Young-diagram inequalities for the SU(4) three-leg triangular strip

For each n ∈ ℤ, the sites aₙ, bₙ and cₙ have four states (colours), P swaps two sites, and

H = Σₙ [2 [P(aₙ, aₙ₊₁) + P(bₙ, bₙ₊₁) + P(cₙ, cₙ₊₁)] − P(aₙ, bₙ) − P(bₙ, cₙ) − P(bₙ, aₙ₊₁) − P(cₙ, bₙ₊₁)].

Bound the ground-state energy per cell, e, in exact rationals.

Bounds are rounded outwards (lower ones down, upper ones up), but values after ≈ are rounded to the nearest. The gap and percentages come from the printed bounds.

Averaged over n, let x = ⟨P(aₙ, aₙ₊₁) + P(cₙ, cₙ₊₁)⟩/2, y = ⟨P(bₙ, bₙ₊₁)⟩ and z = ⟨P(aₙ, bₙ) + P(bₙ, cₙ) + P(bₙ, aₙ₊₁) + P(cₙ, bₙ₊₁)⟩/4, so that e = 4x + 2y − 4z. A block here is two groups of sites, with one coupling inside each and one between them. The sum P(A) of all swaps in a group equals Σ(column − row) over the boxes of its Young diagram, which has at most four rows and is written by row lengths. The swaps across are P(A; B) = P(A ∪ B) − P(A) − P(B), and α⊗β → γ gives the diagrams of A, B and A ∪ B. A block's lowest level, averaged over its images under the lattice's symmetries, is a linear inequality on the means, and a linear program combines these.

Single bonds give x ≥ −1, y ≥ −1 and z ≤ 1, so e ≥ −4 − 2 − 4 = −10.

Blocks of three sites:
- −2P(b₁, b₂; c₁) + P(b₁, b₂) is least for [11]⊗[1] → [21], at −2(0 + 1) + (−1) = −3, tied with [2]⊗[1] → [3], so y − 4z ≥ −3 (the last optimum had −5).
Then e = 4x + y + (y − 4z) ≥ −4 − 1 − 3 = −8. An optimal point is x = −1, y = −1, z = 1/2. Such blocks of four, five or six gain nothing in x, y and z alone.

All two-group blocks of up to six among seven consecutive sites (ordered a₁, b₁, c₁, a₂, …), with 9 unknowns, stay at −8.

From above, take products of antisymmetrized blocks. A swap is −1 inside one, and between blocks its mean is the chance of equal colours. Periods of 1, 2, 3 and 4 cells were searched.
- Single sites, repeated every two cells: give colour 1 to a₁, b₂, c₂ and colour 2 to b₁, c₁, a₂. Then x = 0, y = 0 and z = (4×0 + 4×1)/8 = 1/2, so e ≤ −2.
- Pairs, repeated every four cells: antisymmetrize a₁a₂ in colours {1, 2}, b₁b₂ in colours {1, 2}, c₁c₂ in colours {1, 2}, a₃a₄ in colours {3, 4}, b₃b₄ in colours {3, 4} and c₃c₄ in colours {3, 4}. Then x = (−4×1 + 4×0)/8 = −1/2, y = (−2×1 + 2×0)/4 = −1/2 and z = (12×1/2 + 4×0)/16 = 3/8, so e ≤ −9/2 = −4.5.
- Up to four sites, repeated every three cells: antisymmetrize a₁a₂a₃ in colours {1, 2, 3}, b₁b₂b₃ in colours {1, 2, 3} and c₁c₂c₃ in colours {1, 2, 3}. Then x = (−4×1 + 2×1/3)/6 = −5/9, y = (−2×1 + 1/3)/3 = −5/9 and z = 1/3, so e ≤ −14/3 ≈ −4.6667.

Numerically, weighted clusters of 8 sites certify e ≥ −7.481 (2 s for the best cluster tried), and a matrix-product state of bond dimension 32 certifies e ≤ −5.687 (20 s). The gap between the rational bounds −8 and −14/3 is 3.33, about 54% of the best upper bound's depth below the infinite-temperature energy of 0.5.

The matrix-product state has x = −0.690, y = −0.683 and z = 0.390 (uncertified).

With coupling J on the z bonds, e = 4x + 2y + 4Jz. Other blocks then matter too:
- −2P(a₁, a₂; b₁) + P(a₁, a₂) is least for [11]⊗[1] → [21], at −2(0 + 1) + (−1) = −3, tied with [2]⊗[1] → [3], so x − 4z ≥ −3.

J | optimal x, y, z | e ≥
−8 to −6 | 1, 1, 1 | 6 + 4J
−6 to 0 | −1, −1, 1/2 | −6 + 2J